Metropolis dynamics of an Ising chain with a three-spin coupling

Each site of an infinite chain has a spin + or −. A configuration's weight has a factor 3 for each triple of consecutive spins whose product is + and 1/2 for each + spin. Each site flips at the rate min(1, new weight/old weight). Bound the generator's gap Δ in equilibrium.

All bounds are rounded outwards (lower ones down, upper ones up). The percentage width comes from the printed bounds, as does the percentage after “at least”, which is rounded down.

Minus the generator is H = Σhᵢ, where hᵢ flips site i (the dot), and is a projector times the sum g of its two rates:
context | + → − | − → + | g
++·++ −−·−− | 2/27 | 1 | 29/27
++·+− ++·−− +−·−− −+·++ −−·++ −−·−+ | 2/3 | 1 | 5/3
++·−+ +−·++ +−·−+ −+·+− −+·−− −−·+− | 1 | 1/6 | 7/6
+−·+− −+·−+ | 1 | 1/54 | 55/54

Path coupling gives Δ ≥ κ if a one-site difference between two copies always heals faster, by κ, than it spreads. It spreads to a neighbour at the difference of that neighbour's two flip rates. The worst contexts, one for each net rate:
context | healing rate | spreading rates at offsets −2,−1,1,2 | net
+−+−·+−−− | 55/54 | 1/3, 53/54, 25/27, 5/6 | −37/18
+−−−·−−−+ | 29/27 | 5/6, 5/6, 5/6, 5/6 | −61/27
−−+−·+−−− | 55/54 | 16/27, 53/54, 25/27, 5/6 | −125/54
++−−·−−−+ | 29/27 | 5/6, 53/54, 5/6, 5/6 | −65/27
++−−·−−++ | 29/27 | 5/6, 53/54, 53/54, 5/6 | −23/9
So it fails.

On 2 free sites (in parentheses) between fixed ones, the slowest blocks of H are
++(++,+−,−+,−−)++: [[8,−4,−4,0], [−54,108,0,−54], [−54,0,108,−54], [0,−9,−9,18]]/54, characteristic polynomial x(x − 2)(81x² − 201x + 43), eigenvalues 0, (67 − √2941)/54, 2, (67 + √2941)/54
++(++,+−,−+,−−)+− (and 1 more with this spectrum): [[40,−36,−4,0], [−54,108,0,−54], [−54,0,108,−54], [0,−9,−1,10]]/54, characteristic polynomial x(x − 2)(729x² − 2133x + 775), eigenvalues 0, (79 − 3√349)/54, 2, (79 + 3√349)/54
+−(++,+−,−+,−−)−− (and 1 more with this spectrum): [[108,−54,−54,0], [−9,45,0,−36], [−1,0,5,−4], [0,−54,−54,108]]/54, characteristic polynomial x(x − 2)(324x² − 948x + 325), eigenvalues 0, (79 − 2√829)/54, 2, (79 + 2√829)/54
−−(++,+−,−+,−−)−−: [[108,−54,−54,0], [−9,13,0,−4], [−9,0,13,−4], [0,−54,−54,108]]/54, eigenvalues 0, 13/54, 2, 121/54

On 3 free sites, the slowest blocks of H are
++(+++,++−,+−+,+−−,−++,−+−,−−+,−−−)++: [[12,−4,−4,0,−4,0,0,0], [−54,144,0,−54,0,−36,0,0], [−54,0,162,−54,0,0,−54,0], [0,−9,−9,54,0,0,0,−36], [−54,0,0,0,144,−36,−54,0], [0,−54,0,0,−54,162,0,−54], [0,0,−9,0,−9,0,54,−36], [0,0,0,−54,0,−9,−54,117]]/54, eigenvalues 0, 0.239, (11 − √31)/6, 1.79, 2.62, …
+−(+++,++−,+−+,+−−,−++,−+−,−−+,−−−)−− (and 1 more with this spectrum): [[144,−36,−54,0,−54,0,0,0], [−54,162,0,−54,0,−54,0,0], [−9,0,99,−36,0,0,−54,0], [0,−9,−54,99,0,0,0,−36], [−9,0,0,0,117,−54,−54,0], [0,−1,0,0,−9,14,0,−4], [0,0,−9,0,−9,0,22,−4], [0,0,0,−54,0,−54,−54,162]]/54, eigenvalues 0, 0.254, 0.895, 1.85, 2.29, …

The transfer matrix on ++, +−, −+, −− is [[3,2,0,0], [0,0,1,6], [1,6,0,0], [0,0,3,2]]/2. From 2x⁴ − 5x³ − 20x + 32 = 0 its top eigenvalue is 3.016, with left vector (1, 3.348, 3.032, 4.981) and right (1, 1.516, 1.674, 1.245). Unrounded, these give P(+++) = 0.0287, P(++−) = 0.0290, P(+−+) = 0.0535, P(+−−) = 0.2389, P(−++) = 0.0290, P(−+−) = 0.2635, P(−−+) = 0.2389, P(−−−) = 0.1185.

Upper bounds. A test function Σₓe^(ikx)uₓ gives Δ ≤ f/S, its Dirichlet form over its variance, per site. Below, [w] is 1 where the string w occurs and 0 elsewhere. For u = [−−] at k = 2π/3, f sums probability × rate × |change|² over one direction of each move that contributes: ++(−→+)−+ 0.0158 × 1/6 × 1; ++(−→+)−− 0.00785 × 1 × 1; −+(−→+)−+ 0.144 × 1/54 × 1; −+(−→+)−− 0.0714 × 1/6 × 1; +−(−→+)++ 0.0158 × 1/6 × 1; +−(−→+)+− 0.144 × 1/54 × 1; +−(−→+)−+ 0.0530 × 1/6 × 1; +−(−→+)−− 0.0263 × 1 × 1; −−(−→+)++ 0.00785 × 1 × 1; −−(−→+)+− 0.0714 × 1/6 × 1; −−(−→+)− 0.0393 × 1 × 1. S is the Fourier sum of the covariances at all distances, and both come from unrounded values. The best few distinct bounds from each length of string, with k the best multiple of π/2 or π/3 for each u:
u | mean | covariance at distance 0, 1, … | k | S | f | Δ ≤
spin | −0.300 | 0.910, −0.260, −0.162 | 2π/3 | 2.197 | 0.5672 | 0.259
[+−] | 0.292 | 0.207, −0.0855, −0.0373 | 2π/3 | 0.5492 | 0.1668 | 0.304
[−−] | 0.357 | 0.230, −0.00926, −0.0885 | 2π/3 | 0.5257 | 0.1245 | 0.237
[+−−] | 0.239 | 0.182, −0.0571, −0.0571 | 2π/3 | 0.5057 | 0.1705 | 0.338
[−+−] | 0.263 | 0.194, −0.0694, −0.0260 | 2π/3 | 0.5010 | 0.1203 | 0.241
[+−−+] | 0.160 | 0.134, −0.0255, −0.0255, 0.0531 | 2π/3 | 0.379 | 0.101 | 0.267
Optimizing u on 3, 4, 5, 7, 9 sites (4, 8, 16, 64, 256 parameters, 0.6 s) gives Δ ≤ 0.188, 0.181, 0.179, 0.177, 0.176 at k = 2π/3.

Lower bounds. Let εₘ be the least nonzero level of m consecutive terms with the worst fixed boundary. Terms more than 2 apart commute, so their products are ≥ 0, and ‖h‖ ≤ 5/3. Squaring the block and adding its translates, as Knabe did, then gives Δ ≥ (mεₘ − 2² × 5/3)/(m − 2), which no length below makes positive. More flexibly, a semidefinite program makes Σᵢⱼhᵢhⱼ/(m − |i − j|) − γΣhᵢ/m + Y⊗1 − 1⊗Y ≥ 0 on the block, where Y acts on the excited states of m − 1 terms, within each class of strings that they connect. Over all translates Y cancels and only distant products are missing, so H² ≥ γH and Δ ≥ γ.
m | largest matrix | εₘ ≥ | that boundary | unknowns in Y | γ | seconds
3 | 8 | 0.2391 | ++…++ | 96 | 0.106 | 0.07
4 | 16 | 0.2528 | −+…−− | 448 | 0.132 | 0.2
5 | 32 | 0.1946 | −−…−− | 1920 | 0.147 | 2
6 | 64 | 0.2057 | +−…−− | 7936 | 0.160 | 88
7 | 128 | 0.2056 | −+…−− | – | not run | 0.1
8 | 256 | 0.1822 | −−…−− | – | not run | 0.5

What mattered at m = 5. Each version of that inequality is limited by a worst block state (uncertified), whose products at distance 0, 1, … add up to about the best γ, in units of its energy. With Y = 0 it has 20, 26, 8, 26, 20% of its energy on successive terms, whereas Y forces equal shares.
version | % of its energy in the leading contexts | products by distance | γ
Y = 0 | −−·−−: 29, −+·−−: 22, −−·+−: 22, +−·−−: 7, the rest: 20 | 1.210, −1.053, −0.283, 0.011, 0.002 | none
no products beyond distance 2 | −−·−−: 36, +−·−−: 14, −−·−+: 14, +−·+−: 8, the rest: 28 | 1.259, −0.921, −0.216 | 0.121
full | −−·−−: 32, +−·−−: 15, −−·−+: 15, −+·−−: 8, the rest: 30 | 1.287, −0.896, −0.262, 0.013, 0.006 | 0.147

So 0.160 ≤ Δ ≤ 0.176, a width of 9.1% of the upper bound. The level ε₈ exceeds Δ by at least 3.5%.